Three qubits on a chain with Heisenberg exchange, and two modes with transverse and bond coupling

With Pauli matrices X, Y, Z and untruncated oscillators a and b, in units of a's quantum,
H = 0.5(Z₁ + Z₂ + Z₃) − 0.25(X₁X₂ + Y₁Y₂ + Z₁Z₂ + X₂X₃ + Y₂Y₃ + Z₂Z₃) + a†a + b†b + 0.4(X₁ − X₃)(a + a†) + 0.25(X₁X₂ + Y₁Y₂ + Z₁Z₂ − X₂X₃ − Y₂Y₃ − Z₂Z₃)(b + b†).
Bound the ground energy E from below, by sums of squares and by constraints on the ground state's moments.

Bounds are rounded outwards (lower ones down, upper ones up). Gaps and percentages come from the printed numbers, unless stated otherwise.

H is real and commutes with Z₁Z₂Z₃(−1)^(a†a) and the relabelling (3 → 1, 1 → 3, a → −a, b → −b). A Ritz state with up to 10 quanta gives E ≤ −2.17234590, which is S ≈ 0.172 below the uncoupled level at −2.000. Dropping the squares A†A with A = 0.4(X₁ − X₃) + a and A†A with A = 0.25(X₁X₂ + Y₁Y₂ + Z₁Z₂ − X₂X₃ − Y₂Y₃ − Z₂Z₃) + b leaves −0.695 + 0.5(Z₁ + Z₂ + Z₃) − 0.125(X₁X₂ + Y₁Y₂ + Z₁Z₂ − Y₁Y₃ − Z₁Z₃ + X₂X₃ + Y₂Y₃ + Z₂Z₃) + 0.445X₁X₃, so E ≥ −2.3611, a gap of 1.1 S.

Any other squares A†A may be dropped too, if what remains acts on the qubits alone. Letting A combine a, a†, b, b† and qubit operators of the same symmetry gives −2.2240, closing 73% of that gap. Further terms in A, the best pair first, with the runners-up in brackets:
Z₁Z₃b and Z₁Z₃b†: −2.1892, 91% closed (in their place, the pair with Z₁Z₂Z₃b would reach about −2.1919 and that with iZ₁Y₂Z₃b −2.2009).
X₁X₃a and X₁X₃a†: −2.1834, 94% closed (in their place, the pair with X₁Z₂X₃a would reach about −2.1835 and that with iY₂a −2.1835).
(X₁Z₂a + Z₂X₃a) and (X₁Z₂a† + Z₂X₃a†): −2.1782, 97% closed (in their place, the pair with (i(Y₁Z₂Z₃a + Z₁Z₂Y₃a)) would reach about −2.1782 and that with X₂b −2.1782).
X₂a and X₂a†: −2.1744, 99% closed (in their place, the pair with iZ₁Y₂Z₃a would reach about −2.1745 and that with X₂b −2.1752).

Pruned and rounded, such a certificate is H = R + Σ Qᵢⱼvᵢ†vⱼ, with Q positive semidefinite and given by its lower triangle:
v = (X₁ − X₃, i(Y₁ − Y₃), a, a†),
Q = [0.19; −0.115, 0.104; 0.324, −0.086, 0.922; 0.076, −0.086, 0, 0.078].
v = (X₁X₂ − X₂X₃, Y₁Y₂ − Y₂Y₃, Z₁Z₂ − Z₂Z₃, i(X₁Y₂Z₃ − Z₁Y₂X₃), i(Y₁X₂Z₃ − Z₁X₂Y₃), b, b†, Z₁Z₃b, Z₁Z₃b†),
Q = [0.058; 0.065, 0.077; 0.047, 0.052, 0.064; 0.059, 0.071, 0.052, 0.077; −0.049, −0.059, −0.047, −0.065, 0.058; 0.094, 0.086, 0.111, 0.039, −0.031, 0.471; 0.031, 0.039, 0.014, 0.039, −0.031, 0, 0.029; −0.031, −0.039, −0.111, −0.086, 0.094, 0.028, 0, 0.471; −0.031, −0.039, −0.014, −0.039, 0.031, 0, −0.028, 0, 0.029].
Expanding reproduces H's terms with oscillators, here up to adjoints and relabelling:
X₁a: 0.324 + 0.076 = 0.4
X₁X₂b: 0.094 + 0.031 + 0.094 + 0.031 = 0.25
Y₁Y₂b: 0.086 + 0.039 + 0.086 + 0.039 = 0.25
Z₁Z₂b: 0.111 + 0.014 + 0.111 + 0.014 = 0.25
a†a: 0.922 + 0.078 = 1
b†b: 0.471 + 0.029 + 0.471 + 0.029 = 1
iY₁a: 0.086 − 0.086 = 0
iX₁Y₂Z₃b: −0.039 + 0.039 − 0.039 + 0.039 = 0
iY₁X₂Z₃b: 0.031 − 0.031 + 0.031 − 0.031 = 0
Z₁Z₃b†b: 2·0.028 − 2·0.028 = 0
What remains is R = −1.392 + 0.27(Z₁ + Z₃) + 0.5Z₂ − 0.042(X₁X₂ + X₂X₃) − 0.062(Y₁Y₂ + Y₂Y₃) + 0.246(Z₁Z₂ + Z₂Z₃) + 0.328X₁X₃ + 0.32Y₁Y₃ − 0.296Z₁Z₃, whose lowest eigenvalue gives E ≥ −2.244. This short version closes 62% of the first gap.

Allowing every A that is linear in the oscillators is the same as minimizing ⟨H⟩ over moments of degree 2 with all ⟨A†A⟩ ≥ 0, and gives −2.17262. An eigenstate also has ⟨[H, O]⟩ = 0, which that optimum violates. Of the most violated cases, these four gain most, with shares from unrounded bounds:
[H, Y₁Y₂b] = −0.25 + 0.25(X₁X₂ + Z₁Z₂ + Y₁Y₃) + 0.25i(Y₁X₂Z₃ − Y₁Z₂X₃) − i(X₁Y₂b + Y₁X₂b) − Y₁Y₂b + 0.5i(Y₁X₂Z₃b − Y₁Z₂X₃b) + 0.8i(Z₁Y₂ab + Z₁Y₂a†b) + 0.5i(Y₁X₂Z₃b² + Y₁X₂Z₃b†b − Y₁Z₂X₃b² − Y₁Z₂X₃b†b) has the mean 0.0037. Imposed alone, it closes 2.7% of what is left.
[H, iX₁Y₂Z₃b] = −0.25(X₁X₂ − X₁X₃ − Z₁Z₃ + Z₂Z₃) + 0.25i(X₁Z₂Y₃ − Y₁X₂Z₃) − 0.5(X₁X₂b − X₁X₃b + Z₁Z₃b − Z₂Z₃b) + X₁X₂Z₃b − Y₁Y₂Z₃b − iX₁Y₂Z₃b − 0.5(X₁X₂b² + X₁X₂b†b − X₁X₃b² − X₁X₃b†b − Z₁Z₃b² − Z₁Z₃b†b + Z₂Z₃b² + Z₂Z₃b†b) − 0.8(X₁Y₂Y₃ab + X₁Y₂Y₃a†b) has the mean −0.0037. Imposed alone, it closes 2.4% of what is left.
[H, iX₁Y₂b] = 0.25(Z₁ − Z₂) − 0.25i(Y₁X₂ − X₁Y₃) − 0.25(X₁X₂Z₃ − X₁Z₂X₃) − 0.5(Z₁b − Z₂b) + X₁X₂b − Y₁Y₂b − iX₁Y₂b − 0.5(X₁X₂Z₃b − X₁Z₂X₃b) + 0.5(Z₁b² + Z₁b†b − Z₂b² − Z₂b†b) − 0.5(X₁X₂Z₃b² + X₁X₂Z₃b†b − X₁Z₂X₃b² − X₁Z₂X₃b†b) has the mean 0.0038. Imposed alone, it closes 2.3% of what is left.
[H, Y₁Y₂Z₃b] = −0.25Z₃ + 0.25i(Y₁X₂ − Y₁X₃) + 0.25(X₁X₂Z₃ + Y₁Z₂Y₃ + Z₁Z₂Z₃) + 0.5i(Y₁X₂b − Y₁X₃b) − i(X₁Y₂Z₃b + Y₁X₂Z₃b) − Y₁Y₂Z₃b + 0.5i(Y₁X₂b² + Y₁X₂b†b − Y₁X₃b² − Y₁X₃b†b) + 0.8i(Y₁Y₂Y₃ab + Y₁Y₂Y₃a†b + Z₁Y₂Z₃ab + Z₁Y₂Z₃a†b) has the mean −0.0037. Imposed alone, it closes 1.8% of what is left.
A ground state has ⟨O†[H, O]⟩ ≥ 0 as well, since O cannot lower its energy. The cases that limit the fourth moments are
O = a²: ⟨0.8(X₁a†²a − X₃a†²a) + 2a†²a²⟩ ≤ 0.
O = ab: ⟨0.4(X₁a†b†b − X₃a†b†b) + 0.25(X₁X₂a†b†a + Y₁Y₂a†b†a + Z₁Z₂a†b†a − X₂X₃a†b†a − Y₂Y₃a†b†a − Z₂Z₃a†b†a) + 2a†b†ab⟩ ≤ 0.
O = b²: ⟨0.5(X₁X₂b†²b + Y₁Y₂b†²b + Z₁Z₂b†²b − X₂X₃b†²b − Y₂Y₃b†²b − Z₂Z₃b†²b) + 2b†²b²⟩ ≤ 0.

In the table O runs over the products whose commutator fits the degree, and ⟨Oᵢ†[H, Oⱼ]⟩ is a positive matrix.
constraints | moments | lower bound | gap/S | time
degree 2: squares | 145 | −2.17262 | 0.0016 | 30 ms
and [H, O] | 145 | −2.17251 | 9.5e-4 | 50 ms
and O†[H, O] | 145 | −2.17251 | 9.5e-4 | 0.2 s
degree 4: squares alone | 627 | −2.17262 | 0.0016 | 1 s
and O†[H, O] for O = a², ab, b² | 627 | −2.1723552 | 5.4e-5 | 0.9 s
and [H, O] | 627 | −2.1723503 | 2.6e-5 | 1 s
and O†[H, O] | 627 | −2.17234597* | 4.1e-7 | 20 s
*Proved, but the solver was too inaccurate to tell whether these constraints give more.
Squares of degree 4 alone gain nothing, as their quartic terms cannot cancel. The solver's residuals are bounded with the ground state's ‖aᵏψ‖ ≤ 0.8ᵏ and ‖bᵏψ‖ ≤ 1.5ᵏ, which follow from taking those powers for O. Maximizing ⟨H⟩ under the last row's constraints gives E ≤ −2.1723457 with no trial state.

With ⟨H⟩ held below the Ritz bound, the sixth row encloses these moments of the equal mixture of ground states:
moment | first row's optimum (uncertified) | proved
⟨Z₁⟩ | −0.899 | [−0.8995, −0.8994]
⟨Z₂⟩ | −0.992 | [−0.9918, −0.9917]
⟨X₁X₂⟩ | −0.018 | [−0.0174, −0.0173]
⟨Y₁Y₂⟩ | 0.015 | [0.0150, 0.0151]
⟨Z₁Z₂⟩ | 0.893 | [0.8933, 0.8934]
⟨X₁a⟩ | −0.270 | [−0.2699, −0.2697]
⟨X₁X₂b⟩ | −0.031 | [−0.0320, −0.0319]
⟨Y₁Y₂b⟩ | 0.001 | [0.0026, 0.0027]
⟨Z₁Z₂b⟩ | −0.011 | [−0.0105, −0.0104]